Four spinless fermions on a ring with a barrier

Four spinless fermions (ħ = m = 1) move in the continuum on a ring of circumference 12, with −6 ≤ x ≤ 6, in the potential v(x) = 0.5χ[−0.25, 0.25], where χ is 1 on its interval and 0 elsewhere. They have the Gaussian repulsion w(r) = 4 exp(−r²) along the chord r = (12/π)|sin(πΔx/12)|. E is the lowest level without flux. What does a flux Φ of half a quantum do?

Bounds, including those on one-particle levels, are rounded outwards (lower ones down, upper ones up). Gaps come from the printed numbers.

The lowest one-particle levels are:
Φ | orbital | free wavenumber | energy to first order in v | certified at least
0 | 1 | 0 | 0 + 0.021 | 0.013
0 | 2, 3 | ±(1/6)π | 0.137 + 0.021 ± 0.021 | 0.137, 0.175
0 | 4, 5 | ±(1/3)π | 0.548 + 0.021 ± 0.020 | 0.549, 0.589
0 | 6, 7 | ±(1/2)π | 1.234 + 0.021 ± 0.019 | 1.235, 1.274
½ | 1, 2 | ±(1/12)π | 0.034 + 0.021 ± 0.021 | 0.034, 0.066
½ | 3, 4 | ±(1/4)π | 0.308 + 0.021 ± 0.020 | 0.308, 0.348
½ | 5, 6 | ±(5/12)π | 0.857 + 0.021 ± 0.019 | 0.858, 0.897
Dropping w gives E ≥ 0.013 + 0.137 + 0.175 + 0.549 = 0.874.

A preliminary trial state gives E ≤ 1.42. Bazley's inequality w ≥ P[P(w + c)⁻¹P]⁻¹P − c holds for any projection P and shift c > 0. If P keeps the orbital products with energy under the cutoff 1.42 + 6c, all others stay at or above 1.42, and a finite matrix gives the bound. Projected singly, the pairs in the orbitals (1,2,3,4), even or odd under exchange, would trade means for harmonic means:
pair | number | ⟨w⟩ | 1/⟨1/(w + 0.05)⟩ − 0.05
(1,2) odd | 1 | 0.618 − 0.577 ≈ 0.041 | 0.004
(1,3) odd | 1 | 0.562 − 0.510 ≈ 0.052 | 0.006
(1,4) odd | 1 | 0.604 − 0.452 ≈ 0.152 | 0.018
(2,3) odd | 1 | 0.409 − 0.260 ≈ 0.149 | 0.017
(2,4) odd | 1 | 0.602 − 0.436 ≈ 0.166 | 0.016
(3,4) odd | 1 | 0.610 − 0.456 ≈ 0.154 | 0.015
First order is about 0.874 + 0.041 + 0.052 + 0.152 + 0.149 + 0.166 + 0.154 ≈ 1.588. The cutoff 1.72 keeps seven states and gives 0.989. The best trial state's main configurations in the first eight orbitals have these uncertified weights.
orbitals | energy | in that matrix's lowest state | in the best trial state
(1,2,3,4) | 0.013 + 0.137 + 0.175 + 0.549 = 0.874 | 0.9998 | 0.9261
(1,3,4,6) | 0.013 + 0.175 + 0.549 + 1.235 = 1.972 | left out | 0.0122
(1,4,6,7) | 0.013 + 0.549 + 1.235 + 1.274 = 3.071 | left out | 0.0089
(1,2,5,6) | 0.013 + 0.137 + 0.589 + 1.235 = 1.974 | left out | 0.0086
(1,3,5,7) | 0.013 + 0.175 + 0.589 + 1.274 = 2.051 | left out | 0.0085
(1,2,4,7) | 0.013 + 0.137 + 0.549 + 1.274 = 1.973 | left out | 0.0080
all others | – | 0.0002 | 0.0277

Rayleigh–Ritz gives upper bounds, and gaps are relative to w's effect, 0.513.
c | cutoff | states | lower | upper | gap | time
0.05 | 1.72 | 7 | 0.98 | 1.59 | 119% | 0.11 s
0.2 | 2.62 | 27 | 1.17 | 1.51 | 66% | 0.11 s
0.5 | 4.42 | 105 | 1.327 | 1.411 | 16% | 0.15 s
1 | 7.42 | 334 | 1.378 | 1.391 | 2.5% | 0.32 s
2 | 13.42 | 1301 | 1.387190 | 1.387274 | 0.016% | 2.3 s
So 1.387190 ≤ E ≤ 1.387274. The trial state has ⟨Σw⟩ ≈ 0.379 and largest natural occupations 0.990, 0.979, 0.977, 0.971.

The same method encloses the other state.
state | bound without w | main orbitals and weight | lower | upper | minus E
lowest level at Φ = ½ | 0.756 | (1,2,3,4), 92% | 1.279338 | 1.279426 | [−0.107936, −0.107764]
The flux lowers the ground state by between 0.107764 and 0.107936.

Other repulsions give:
w | ground state at Φ = 0 | at Φ = ½ | shift
0.4 exp(−r²) | [0.94401, 0.94417] | [0.82808, 0.82825] | [−0.11609, −0.11576]
exp(−r²) | [1.03648, 1.03709] | [0.92234, 0.92297] | [−0.11475, −0.11351]
2 exp(−r²) | [1.1704, 1.1717] | [1.0588, 1.0601] | [−0.1129, −0.1103]
6 exp(−r²) | [1.5539, 1.5590] | [1.4486, 1.4538] | [−0.1104, −0.1001]